Ground-state bootstrap of a soft mode with three components

On the whole of ℝ³, with ħ = 1, H = ½(p_x² + p_y² + p_z²) + V and
  V = 0.25(x² + y² + z²) + 0.5(x² + y² + z²)² − 0.5(x²y² + x²z² + y²z²) + x + 3x².
Bound the ground energy E₀ on both sides.

Bounds, including derived ones, are rounded outwards (lower ones down, upper ones up). Widths and growth factors come from the printed numbers, and keep two significant digits.

Expanded, V = 0.5x⁴ + 0.5x²y² + 0.5x²z² + 0.5y⁴ + 0.5y²z² + 0.5z⁴ + 3.25x² + 0.25y² + 0.25z² + x. The ground state is invariant under z → −z, y → −y and (y, z) → (z, y). The partial derivatives of V are
  V_x = 2x³ + xy² + xz² + 6.5x + 1
  V_y = x²y + 2y³ + yz² + 0.5y
  V_z = x²z + y²z + 2z³ + 0.5z
Stationarity, ⟨[H, O]⟩ = 0, gives
  O = xp_x: ⟨p_x²⟩ = 2⟨x⁴⟩ + ⟨x²y²⟩ + ⟨x²z²⟩ + 6.5⟨x²⟩ + ⟨x⟩
  O = yp_y: ⟨p_y²⟩ = ⟨x²y²⟩ + 2⟨y⁴⟩ + ⟨y²z²⟩ + 0.5⟨y²⟩
  O = p_x: 2⟨x³⟩ + ⟨xy²⟩ + ⟨xz²⟩ + 6.5⟨x⟩ + 1 = 0
So E₀ = ⟨ε⟩, with ε = 1.5x⁴ + 1.5x²y² + 1.5x²z² + 1.5y⁴ + 1.5y²z² + 1.5z⁴ + 6.5x² + 0.5y² + 0.5z² + 1.5x.

Every state has ⟨O†O⟩ ≥ 0, and the ground state also has ⟨O†[H, O]⟩ ≥ 0, as O cannot lower its energy. For O = ∂_x + W, with a polynomial W, these are ⟨P⟩ ≥ 0 and ⟨N⟩ ≥ 0, where
  P = xV_x + W² − W_x, N = ½V_xx − 2WV_x + 0.5|∇W|², and likewise in the other variables.

From below:
  O = ∂_x + 0.38 + 2.8x − 0.09x² − 0.04y² − 0.04z²: P₁ = 2.0081x⁴ + 1.0072x²y² + 1.0072x²z² + 0.0016y⁴ + 0.0032y²z² + 0.0016z⁴ − 0.504x³ − 0.224xy² − 0.224xz² + 14.2716x² − 0.0304y² − 0.0304z² + 3.308x − 2.6556
  O = ∂_y + 1.3y: P₂ = x²y² + 2y⁴ + y²z² + 2.19y² − 1.3
  O = ∂_z + 1.3z: P₃ = x²z² + y²z² + 2z⁴ + 2.19z² − 1.3
  ε − 0.5P₁ − 0.5P₂ − 0.5P₃ = 0.49595x⁴ + 0.4964x²y² + 0.4964x²z² + 0.4992y⁴ + 0.4984y²z² + 0.4992z⁴ + 0.252x³ + 0.112xy² + 0.112xz² − 0.6358x² − 0.5798y² − 0.5798z² − 0.154x + 2.6278
This equals 2.33 + vᵀGv, where the positive pivots of G's Gaussian elimination show that it is a sum of squares:
  v = (z², y², x², x, 1), G = [0.4992, 0.2492, 0.2482, 0.056, −0.2899; 0.2492, 0.4992, 0.2482, 0.056, −0.2899; 0.2482, 0.2482, 0.49595, 0.126, −0.34; 0.056, 0.056, 0.126, 0.0442, −0.077; −0.2899, −0.2899, −0.34, −0.077, 0.2978], pivots ≈ 0.50, 0.37, 0.33, 0.012, 0.0044
Hence E₀ ≥ 2.33.

From above:
  O = ∂_x + 2.9x: N₄ = −11.6x⁴ − 5.8x²y² − 5.8x²z² − 34.7x² + 0.5y² + 0.5z² − 5.8x + 7.455
  O = ∂_y + 2y: N₅ = −4x²y² − 8y⁴ − 4y²z² + 0.5x² + y² + 0.5z² + 2.25
  O = ∂_z + 2z: N₆ = −4x²z² − 4y²z² − 8z⁴ + 0.5x² + 0.5y² + z² + 2.25
  −ε − 0.17N₄ − 0.27N₅ − 0.27N₆ + 0.06V_x = 0.472x⁴ + 0.566x²y² + 0.566x²z² + 0.66y⁴ + 0.66y²z² + 0.66z⁴ + 0.12x³ + 0.06xy² + 0.06xz² − 0.871x² − 0.99y² − 0.99z² − 0.124x − 2.42235
This equals −3.02 + vᵀGv:
  v = (z², y², x², x, 1), G = [0.66, 0.33, 0.283, 0.03, −0.495; 0.33, 0.66, 0.283, 0.03, −0.495; 0.283, 0.283, 0.472, 0.06, −0.45; 0.03, 0.03, 0.06, 0.029, −0.062; −0.495, −0.495, −0.45, −0.062, 0.59765], pivots ≈ 0.66, 0.50, 0.31, 0.021, 0.0090
Hence E₀ ≤ 3.02.

Give weight 1 to x, y and z and weight 2 to each momentum. Both conditions, for all O up to a total weight, and stationarity, for products of two such O, form a semidefinite program in the moments. Its least and greatest ⟨H⟩ bound E₀, and its duals are checked exactly. The width between the bounds is relative to the zero-point energy, E₀ − min V ≈ 2.68.

constraints | free moments | lower | upper | width | seconds
⟨V⟩ with position moments only | 9 | −0.0767 | none | — | 0.03
weight 2, without ⟨O†[H, O]⟩ ≥ 0 | 8 | 2.36 | none | — | 0.03
weight 2 (13 operators) | 11 | 2.36 | 2.96 | 0.22 | 0.06
weight 3 (32 operators) | 28 | 2.6040 | 2.626 | 0.0082 | 0.1
weight 4 (71 operators) | 52 | 2.6053748 | 2.60559 | 8.0×10⁻⁵ | 0.6
weight 5 (140 operators) | 97 | 2.60538050 | 2.60538066 | 6.0×10⁻⁸ | 3

Trial states give E₀ ≤ 2.6069 (Hartree product) and E₀ ≤ 2.60538051 (24 oscillator states a variable). The bootstrap's upper bound passes the first at weight 4.

With constraints left out at weight 4, each bound's distance from the opposite end of the best interval, [2.60538050, 2.60538051], grows by the factor in brackets:

restriction | lower | upper
momenta appear in no product | 2.6004 (×870) | 2.96 (×1700)
no O above weight 2 mixes variables | 2.594 (×2000) | 2.628 (×110)
⟨O†O⟩ only without momenta | 2.47 (×24000) | 2.625 (×94)
no O of weight 4 acts on x | 2.605294 (×15) | 2.6087 (×16)
no O of weight 4 acts on y or z | 2.6040 (×240) | 2.626 (×98)

The same constraints bound other means. The further columns are uncertified.

mean of | certified at weight 4 | a loose optimum at weight 2, without ⟨O†[H, O]⟩ ≥ 0 | Hartree product state
x | [−0.12271, −0.12269] | −0.12 | −0.12
x² | [0.18962, 0.18964] | 0.19 | 0.19
y² | [0.30649, 0.30675] | 0.37 | 0.31
x²y² | [0.05692, 0.05698] | 0.072 | 0.058
y²z² | [0.09038, 0.09077] | 0.14 | 0.094
x⁴ | [0.10502, 0.10505] | 0.048 | 0.10
p_x² | [1.43383, 1.43389] | 1.39 | 1.43

The covariance of x² and y² is in [−0.00126, −0.00113], so they are anticorrelated. The variance of y is at least 0.306, so the dipole sum rule makes its polarizability at least 4 × 0.306² ≥ 0.374. The harmonic approximation min V + ½Σω, with min V ≈ −0.077 and ω ≈ 0.72, 0.72, 2.58, gives 1.933, which is provably too low.